Free energy of the attractive lattice gas on the sodalite net

The infinite sodalite net has sites A to F in each cell (x,y,z). The bonds are A–B, A–C, A–D(1,0,0), A–E(0,0,−1), B–C(0,1,0), B–D, B–F(0,0,−1), C–E, C–F(1,0,0), D–E(0,1,0), D–F, E–F and their translates, where a bare letter means cell 0. Each site holds n = 0 or 1 particles. The Boltzmann weight has a factor 2^(nᵢnⱼ) for each bond and (1/4)^nᵢ for each site. Z sums these weights on a box of N sites with free boundaries. Bound p = lim (ln Z)/N, which is −βf per site.

Bounds are rounded outwards (lower ones down, upper ones up). Gaps and percentages come from the printed numbers.

The best product state found is uniform. By Gibbs–Bogoliubov, p is at least any state's entropy plus its mean log weight, here ln 2 + (1/2) ln 2 + (1/2) ln(1/4), so p ≥ 0.3465.

Order the sites by z, then y, then x, then letter, and write the weight as a product of one factor W per site, which depends on that site and on a few earlier ones, its shield. Summing over the last site turns its W into a number R(shield), and so on backwards, so each site multiplies Z by between min R and max R. Moving a positive factor from some sites in one W to their translates in another leaves p unchanged, and can make R more even. Each site is numbered 0, and its shield 1, 2, … is the first k of its list, but always includes those before the semicolon, with which it interacts.
A: E(0,0,−1); B(0,−1,0), F(0,0,−1), F(1,0,−1), A(−1,0,0), D(0,−1,0), D(1,−1,0), C(−1,0,0), E(0,1,−1), E(1,0,−1)
B: A, F(0,0,−1); A(−1,0,0), E(0,1,−1), C(−1,0,0), F(0,1,−1), D(0,−1,0), B(−1,0,0), F(1,1,−1), B(0,−1,0)
C: A, B(0,−1,0); D(0,−1,0), D(1,−1,0), C(−1,0,0), B(1,−1,0), F(1,0,−1), B, A(−1,0,0), E(1,0,−1)
D: B, A(−1,0,0); C(−1,0,0), C, D(0,−1,0), B(−1,0,0), E(0,1,−1), F(0,1,−1), E(−1,1,−1), E(−1,0,0)
E: C, D(0,−1,0); D, C(−1,0,0), F(0,−1,0), E(−1,0,0), E(0,−1,0), E(−1,−1,0), D(1,−1,0), F(−1,0,0)
F: E, D, C(−1,0,0); E(−1,0,0), F(−1,0,0), F(0,−1,0), F(−1,−1,0), B, C, E(0,−1,0)

With nothing moved, only the sites that interact with site 0 matter.
A: W = 2^(n₀n₁) · (1/4)^n₀, so R(0) = 1 + 1/4 = 5/4, R(1) = 1 + 1/2 = 3/2.
B: W = 2^(n₀n₁ + n₀n₂) · (1/4)^n₀, so R(00) = 1 + 1/4 = 5/4, R(01) = R(10) = 1 + 1/2 = 3/2, R(11) = 2.
C: W = 2^(n₀n₁ + n₀n₂) · (1/4)^n₀, so R(00) = 1 + 1/4 = 5/4, R(01) = R(10) = 1 + 1/2 = 3/2, R(11) = 2.
D: W = 2^(n₀n₁ + n₀n₂) · (1/4)^n₀, so R(00) = 1 + 1/4 = 5/4, R(01) = R(10) = 1 + 1/2 = 3/2, R(11) = 2.
E: W = 2^(n₀n₁ + n₀n₂) · (1/4)^n₀, so R(00) = 1 + 1/4 = 5/4, R(01) = R(10) = 1 + 1/2 = 3/2, R(11) = 2.
F: W = 2^(n₀n₁ + n₀n₂ + n₀n₃) · (1/4)^n₀, so R(000) = 1 + 1/4 = 5/4, R(001) = R(010) = R(100) = 1 + 1/2 = 3/2, R(011) = R(101) = R(110) = 2, R(111) = 1 + 2 = 3.
Hence 5/4 × 5/4 × 5/4 × 5/4 × 5/4 × 5/4 ≤ e^(6p) ≤ 3/2 × 2 × 2 × 2 × 2 × 3, and 0.223 ≤ p ≤ 0.713.

At k = 1, move factors from 1 of A to 0 of E; 1 of B to 0 of A; 1 of C to 0 of A; 2 of D to 0 of A; 1 of D to 0 of B; 1 of E to 0 of C; 2 of E to 0 of D; 3 of F to 0 of C; 2 of F to 0 of D and 1 of F to 0 of E.
A: W = 2^(n₀n₁) · (1/4)^n₀ · (3/4)^(−n₀ + n₁) · (5/4)^n₀ · (7/5)^n₀, so R(0) = 1 + 7/12 = 19/12, R(1) = 3/4 + 7/8 = 13/8.
B: W = 2^(n₀n₁ + n₀n₂) · (1/4)^n₀ · (4/5)^n₁ · (7/5)^n₀, so R(00) = 1 + 7/20 = 27/20, R(01) = 1 + 7/10 = 17/10, R(10) = 4/5 + 14/25 = 34/25, R(11) = 4/5 + 28/25 = 48/25.
C: W = 2^(n₀n₁ + n₀n₂) · (1/4)^n₀ · (3/4)^(−n₀ + n₁) · (7/5)^n₀, so R(00) = 1 + 7/15 = 22/15, R(01) = 1 + 14/15 = 29/15, R(10) = 3/4 + 7/10 = 29/20, R(11) = 3/4 + 7/5 = 43/20.
D: W = 2^(n₀n₁ + n₀n₂) · (1/4)^n₀ · (5/7)^(−n₀ + n₁ + n₂) · (4/3)^n₀, so R(00) = 1 + 7/15 = 22/15, R(01) = R(10) = 5/7 + 2/3 = 29/21, R(11) = 25/49 + 20/21 = 215/147.
E: W = 2^(n₀n₁ + n₀n₂) · (1/4)^n₀ · (4/3)^(2n₀) · (5/7)^(n₁ + n₂), so R(00) = 1 + 4/9 = 13/9, R(01) = R(10) = 5/7 + 40/63 = 85/63, R(11) = 25/49 + 400/441 = 625/441.
F: W = 2^(n₀n₁ + n₀n₂ + n₀n₃) · (1/4)^n₀ · (3/4)^(n₁ + n₂ + n₃), so R(000) = 1 + 1/4 = 5/4, R(111) = 27/64 + 27/32 = 81/64, and otherwise R = 9/8.
Hence 19/12 × 27/20 × 29/20 × 29/21 × 85/63 × 9/8 ≤ e^(6p) ≤ 13/8 × 48/25 × 43/20 × 22/15 × 13/9 × 81/64, and 0.311 ≤ p ≤ 0.482.

Next, arbitrary moved factors are optimized for each side separately, the lower one by a local search. The upper bound is then the Markov entropy decomposition, which replaces the entropy per site by that of a site given its shield. Gaps are relative to Δ = p − 0.3466, the gain over uniformly random states, which is 0.0303 at the midpoint of the best bounds.
k | shield states | p ≥ | p ≤ | gap/Δ | time
1 | 26 | 0.353 | 0.410 | 188% | 0.07 s
2 | 28 | 0.356 | 0.406 | 165% | 0.07 s
3 | 48 | 0.369 | 0.387 | 59% | 0.09 s
4 | 96 | 0.3727 | 0.3817 | 30% | 0.2 s
6 | 384 | 0.3759 | 0.3782 | 7.6% | 0.4 s
8 | 1,536 | 0.3763 | 0.3776 | 4.3% | 1 s
10 | 6,144 | 0.37669 | 0.37714 | 1.5% | 8 s

The Bethe approximation, 0.37645, lies 0.79% of Δ below the best lower bound. At k = 6, the upper bound is 0.713 with nothing moved, 0.4099 with one-site factors and 0.3782 with pairs, as with all factors.

The local distribution that attains the k = 10 upper bound has, uncertified, ⟨nᵢnⱼ⟩ = 0.295 and ⟨nᵢ⟩ = 0.500, against 0.250 and 0.500 in the product state. With the weight (1/4)^(nᵢ) changed to w^(nᵢ), the bounds on p are these.
w | product state ≥ | k = 6 ≥ | k = 6 ≤
1/10 | 0.110 | 0.11758 | 0.11774
1/6 | 0.201 | 0.2200 | 0.2212
1/5 | 0.254 | 0.2792 | 0.2810
1/4 | 0.346 | 0.3759 | 0.3782
1/3 | 0.520 | 0.5441 | 0.5457
2/5 | 0.655 | 0.67264 | 0.67352
3/5 | 0.991 | 0.99883 | 0.99903